A two-electron CdTe quantum dot in a magnetic field

Two electrons move in a continuous plane with ħω₀ = 1 meV of parabolic confinement and a perpendicular field of 3 T. CdTe is modelled by one band with m* = 0.096, dielectric constant 10.2 and |g*| = 1.6, taking 1 hartree = 27211.4 meV and μ_B = 0.057884 meV/T as exact. Is the ground state a singlet or a triplet?

Bounds on ε, on energies and on the fields at which levels change order are rounded outwards (lower ones down, upper ones up). Percentages come from the printed bounds.

In meV, ½ħω_c = 0.057884 × 3/0.096 = 1.808875, ħω = √(1² + 1.808875²) = 2.066889, and the effective hartree is 27211.4 × 0.096/10.2² = 25.10856. So the relative motion is p² + r²/4 + λ/r with λ = √(25.10856/2.066889) = 3.485398. If λ/r raises its lowest level of angular momentum m by ε, the energy is 2.066889(2 + m + ε) − 1.808875m, less 1.6 × 0.057884 × 3 = 0.277843 for the triplets of odd m. Only m ≥ 0 can win.

In the free state, Bazley gives ε ≥ min(λ/⟨r⟩, 2), and first order ε ≤ λ⟨r⟩/(2m + 1). The tangent 1/r ≥ 3/2a − r²/2a³ leaves an oscillator.
m | ⟨r⟩ | Bazley | a | tangent | first order
0 | √(π/2) | 2.000 | 2.1 | 2.4896 + 1(√0.2473 − 1), so 1.986 | 4.369
1 | (3/2)√(π/2) | 1.853 | 2.4 | 2.1784 + 2(√0.4957 − 1), so 1.586 | 2.185
2 | (15/8)√(π/2) | 1.483 | 2.7 | 1.9363 + 3(√0.6458 − 1), so 1.347 | 1.639
3 | (35/16)√(π/2) | 1.271 | 3 | 1.7427 + 4(√0.7418 − 1), so 1.187 | 1.366
4 | (315/128)√(π/2) | 1.130 | 3.3 | 1.5843 + 5(√0.8060 − 1), so 1.073 | 1.195
5 | (693/256)√(π/2) | 1.027 | 3.6 | 1.4522 + 6(√0.8506 − 1), so 0.985 | 1.076
6 | (3003/1024)√(π/2) | 0.948 | 3.9 | 1.3405 + 7(√0.8825 − 1), so 0.916 | 0.986

Now let f be that state times n powers of r. Rayleigh–Ritz gives upper bounds, and the inner projection λ/r ≥ λ|g⟩⟨g|r|g⟩⁻¹⟨g|, on the functions g = (free Hamiltonian − energy)f, gives lower ones.
m | at λ = 0 | simple bounds | n = 8
0 | 4.134 | [8.267, 13.165] | [9.47013, 9.47014]
1 | 4.114 | [7.943, 8.631] | [7.99919, 7.99920]
2 | 4.650 | [7.715, 8.038] | [7.79173, 7.79174]
3 | 4.630 | [7.256, 7.454] | [7.32411, 7.32412]
4 | 5.166 | [7.501, 7.636] | [7.55686, 7.55687]
5 | 5.146 | [7.268, 7.370] | [7.31564, 7.31565]
6 | 5.682 | [7.641, 7.720] | [7.68111, 7.68112]
The tangent at a = 4.1 puts m = 7 above 7.439 even with the Zeeman term, and rises by about 0.15 for each further m. So the ground state is the m = 5 triplet, with the m = 4 singlet 0.24121 to 0.24123 meV higher. Of the listed m, the simple bounds would leave m = 3 and 5 open.

The first five m have these energies at other fields, where a higher m may lie lower.
B (T) | ħω | λ | m = 0 | m = 1 | m = 2 | m = 3 | m = 4
0 | √(1 + 0²) = 1.000 | 5.011 | [5.337, 5.338] | [5.570, 5.571] | [6.124, 6.125] | [6.839, 6.840] | [7.641, 7.642]
0.75 | √(1 + 0.45222²) = 1.0975 | 4.783 | [5.740, 5.741] | [5.482, 5.483] | [5.720, 5.721] | [5.993, 5.994] | [6.499, 6.500]
1.5 | √(1 + 0.90444²) = 1.3483 | 4.315 | [6.747, 6.748] | [6.052, 6.053] | [6.082, 6.083] | [6.043, 6.044] | [6.389, 6.390]
4.5 | √(1 + 2.7133²) = 2.8917 | 2.947 | [12.400, 12.401] | [10.231, 10.232] | [9.896, 9.897] | [9.110, 9.111] | [9.338, 9.339]
6 | √(1 + 3.61775²) = 3.75341 | 2.586 | [15.318, 15.319] | [12.499, 12.500] | [12.088, 12.089] | [11.030, 11.031] | [11.297, 11.298]
9 | √(1 + 5.427²) = 5.518 | 2.133 | [20.998, 20.999] | [16.976, 16.977] | [16.494, 16.495] | [14.955, 14.956] | [15.355, 15.356]

These selected pairs of levels provably change order:
m | n | between (T) | width/upper end | time
0 and 1 | 2 | not resolved | – | –
0 and 1 | 3 | 0.331 and 0.353 | 6.2% | 0.27 s
0 and 1 | 4 | 0.34512 and 0.34518 | 0.017% | 0.21 s
0 and 1 | 6 | 0.34514 and 0.34515 | 0.0029% | 0.19 s
1 and 3 | 8 | 1.48426 and 1.48427 | 0.00067% | 0.25 s
1 and 2 | 8 | 1.63941 and 1.63942 | 0.00061% | 0.23 s